TE gap above band 1 of a hexagonal photonic crystal of round holes, with plane group p6mm

Light in the plane of an infinite crystal obeys −∇·(∇H/ε) = (2πν)² H, for the field perpendicular to the plane, where ν is 1 over the vacuum wavelength. The cell is spanned by two unit vectors 120° apart. With centres in fractional coordinates, ε = 1 in a disc of radius 0.46 centred at (0, 0); and ε = 9 elsewhere. Bound max ν₁(k) and min ν₂(k) over the Brillouin zone.

Bounds, including that on |k|, are rounded outwards (lower ones down, upper ones up). So are the percentages that bound gap/midgap, which come from the printed bounds on ν.

Wave vectors are listed in the reciprocal basis, so exp(2πi G·r) is periodic for integers G = (h, j), and |G|² = (4/3)[h² + hj + j²]. The discs fill f = π×0.46²/(√3/2) ≈ 0.7676 of the cell. So 1/ε has mean 0.7934 and Fourier coefficients (8/9) × f F S, where F = 2J₁(x)/x at x = 2π|G| × radius, and S is the mean of exp(−2πi G·r) over the centres. These are the first few, with each entry calculated from unrounded values:

G | G² | x | F | S | coefficient
(1, 0) | 4/3 | 3.34 | 0.123 | 1 | 0.0839
(1, 1) | 4 | 5.78 | −0.109 | 1 | −0.0741
(2, 0) | 16/3 | 6.67 | −0.031 | 1 | −0.0210
(2, 1) | 28/3 | 8.83 | 0.059 | 1 | 0.0405
(3, 0) | 12 | 10.01 | 0.008 | 1 | 0.0055
(2, 2) | 16 | 11.56 | −0.040 | 1 | −0.0273
(3, 1) | 52/3 | 12.03 | −0.037 | 1 | −0.0251

Write [g] for a function's matrix in the kept plane waves. Ritz's method, with [1/ε], gives upper bounds. By Cauchy–Schwarz, multiplication by a positive g is at least the operator that is [1/g]⁻¹ on those waves and 0 on the rest. Apply that to g = 1/ε − 1/c, with a constant c > 9. The omitted waves then decouple and see ε = c. So replacing [1/ε] by 1/c + [1/g]⁻¹ gives lower bounds, so long as each omitted wave has |k + G|² ≥ cν².

For example, at k = (1/2, 0) keep the two waves with |k + G|² = 1/3, the next having 1. The better standing wave puts 0.7676 − 0.0944 of its squared gradient in the discs, so ν₁² ≤ (1/3)×(0.6732/1 + 0.3268/9), or ν₁ ≤ 0.487. For ν = 0.254, c ≈ 15.50, and the replacement's smaller eigenvalue is 1/c + 1/(0.6732×1.0690 + 0.3268×21.462) ≈ 0.1938, at least ν²/|k|² ≈ 0.1935. So ν₁ ≥ 0.254 there.

Symmetry and time reversal leave 1/12 of the zone, a triangle with corners Γ = (0, 0), M = (1/2, 0) and K = (1/3, 1/3). There |k| ≤ 0.667, so c = (least omitted |G| − 0.667)²/0.81², rounded down, serves up to ν = 0.81. The usual inverse rule, [ε]⁻¹, is the limit c → ∞, which has no such guarantee. Where a coarse search puts the edges:

waves | next G² | c | ν₁ at K | ν₂ at M | ν₂ by the inverse rule | time
19 | 28/3 | 8.69 | ≤ 0.519, no lower bound | ≤ 0.538, no lower bound | 0.500 | 9 ms
61 | 76/3 | 29 | [0.346, 0.463] | [0.505, 0.533] | 0.509 | 14 ms
199 | 76 | 98.7 | [0.354, 0.397] | [0.511, 0.527] | 0.512 | 48 ms
595 | 676/3 | 313 | [0.355, 0.374] | [0.5147, 0.5228] | 0.515 | 0.7 s

With 595 waves, the symmetry points and corners have:

k | vacuum ν² | ν₁ | ν₂
Γ | 0, 4/3 (×6) | [0.000, 0.001] | [0.763, 0.779]
M | 1/3 (×2) | [0.324, 0.340] | [0.514, 0.523]
K | 4/9 (×3) | [0.355, 0.374] | [0.557, 0.569]

The quadratic form is convex in k. So on a triangle, the top Ritz value in the centre's lowest state is greatest at a corner, and bounds ν₁ from above. Five triangles give ν₁ ≤ 0.425:

corners | its ν there
Γ, (1/4, 0), (1/6, 1/6) | 0.113, 0.213, 0.249
(1/6, 1/6), (1/3, 1/12), (1/4, 1/4) | 0.245, 0.305, 0.341
(1/4, 0), M, (1/6, 1/6) | 0.219, 0.404, 0.252
(1/4, 1/4), (1/3, 1/12), K | 0.336, 0.326, 0.419
(1/3, 1/12), M, K | 0.329, 0.363, 0.425

For ν₂, take the lower-bound form, replace it by its tangent in k at the centre, and add a large penalty, of rank one, on its own lowest state there. The least eigenvalue is then at most ν₂², and concave in k, so it's least at a corner. Five triangles give ν₂ ≥ 0.474:

corners | its ν there
Γ, (1/4, 0), (1/6, 1/6) | 0.734, 0.627, 0.612
(1/6, 1/6), M, K | 0.585, 0.474, 0.496
(1/4, 0), (1/3, 1/12), (1/6, 1/6) | 0.630, 0.548, 0.624
(1/4, 0), (3/8, 0), (1/3, 1/12) | 0.627, 0.553, 0.554
(3/8, 0), M, (1/3, 1/12) | 0.552, 0.491, 0.553

Now bisect the worst cell repeatedly, each half keeping its parent's bound if that is better.

triangles | max ν₁ ≤ | min ν₂ ≥ | gap/midgap ≥ | time
1 + 1 | 0.479 | 0.419 | not proved | 0.4 s
5 + 5 | 0.425 | 0.474 | 10.9% | 2.3 s
20 + 20 | 0.375 | 0.514 | 31.2% | 9.3 s
80 + 80 | 0.374 | 0.514 | 31.5% | 37 s

So 0.374 < ν < 0.514 has no TE mode. Conversely ν₁ ≥ 0.355 at K and ν₂ ≤ 0.5228 at M, which encloses both edges and limits the ratio to 38.3%. Before rounding, the cutoff's uncertainty in those two levels makes up nearly all of the enclosures' combined width. Those two Ritz states hold 73% and 9.0% of their electric energy where ε = 9.

With 301 waves and other sizes:

radius | max ν₁ | min ν₂
0.385 | [0.270, 0.278] | [0.407, 0.425]
0.435 | [0.314, 0.331] | [0.481, 0.497]
0.485 | [0.429, 0.509] | [0.537, 0.546]